Onsager's bound for 100 ions in an anisotropic harmonic trap

100 classical point ions move in three dimensions, each of charge q = 1. A pair at distance r has the energy qq′/r, and the trap gives each particle (2x² + 3y² + 3z²)/2. Enclose the lowest energy E₀.

Bounds are rounded outwards (lower ones down, upper ones up), and the balanced spring constants down. Gaps come from the printed bounds.

Onsager's idea is to smear each charge over a ball of radius a. By Newton's theorem that can only lower the repulsions, and it adds the self-energy 3q²/(5a). The result is a charged fluid, whose energy is convex in its density, so it can't lie below the fluid's equilibrium.

The fluid. A uniform ellipsoid with charge Q = 100 cancels the trap if its semi-axes have the product 3Q/8 = 75/2 and its depolarizing factors are 1/4, 3/8 and 3/8. The semi-axes X, Y, Z = 4.17458, 2.99716, 2.99716 balance spring constants of 1.99999, 2.99998, 2.99998, just below the true ones, which keeps the bound valid. Its energy is 0.9Q² R_F(X², Y², Z²) = 9000 × 0.295839 ≈ 2662.55, with Carlson's elliptic integral.

Smearing also raises a particle's trap energy by (4/5)qa². The two costs are least at a³ = (3/8)q, when the ball has the fluid's density, and then total 0.9q²/a. So a = 0.7211, and with the unrounded a each particle costs 1.24805. Subtracting 124.81 gives E₀ ≥ 2537.74.

The best of 300 numerical descents gives 2537.74 ≤ E₀ ≤ 2539.54. Smearing adds 10.40 to each of its second moments Σqx², which the table compares with the fluid's.
axis | fluid's edge | farthest particle | fluid's moment | crystal's | smeared crystal's
x | 4.17 | 3.67 | 348.5 | 338.2 | 348.6
y | 3.00 | 2.48 | 179.7 | 169.4 | 179.8
z | 3.00 | 2.42 | 179.7 | 169.5 | 179.9

Overlapping balls account for 18.5% of the gap (uncertified, from unrounded values): 375 pairs within 1.44, the closest at 1.14. The rest is the smeared crystal's energy above the fluid's. Relative to the correlation energy, 123.0, by which the crystal undercuts the 2662.55 of the fluid, the gap is 1.5%. Other shapes, each at its best size, do no better:
smearing | lower bound | gap
hollow spheres | 2531.51 | 6.5%
Gaussian clouds | 2533.51 | 4.9%

By the virial theorem the trap holds a third of E₀, so in any ground state its energy is between 845.91 and 846.52.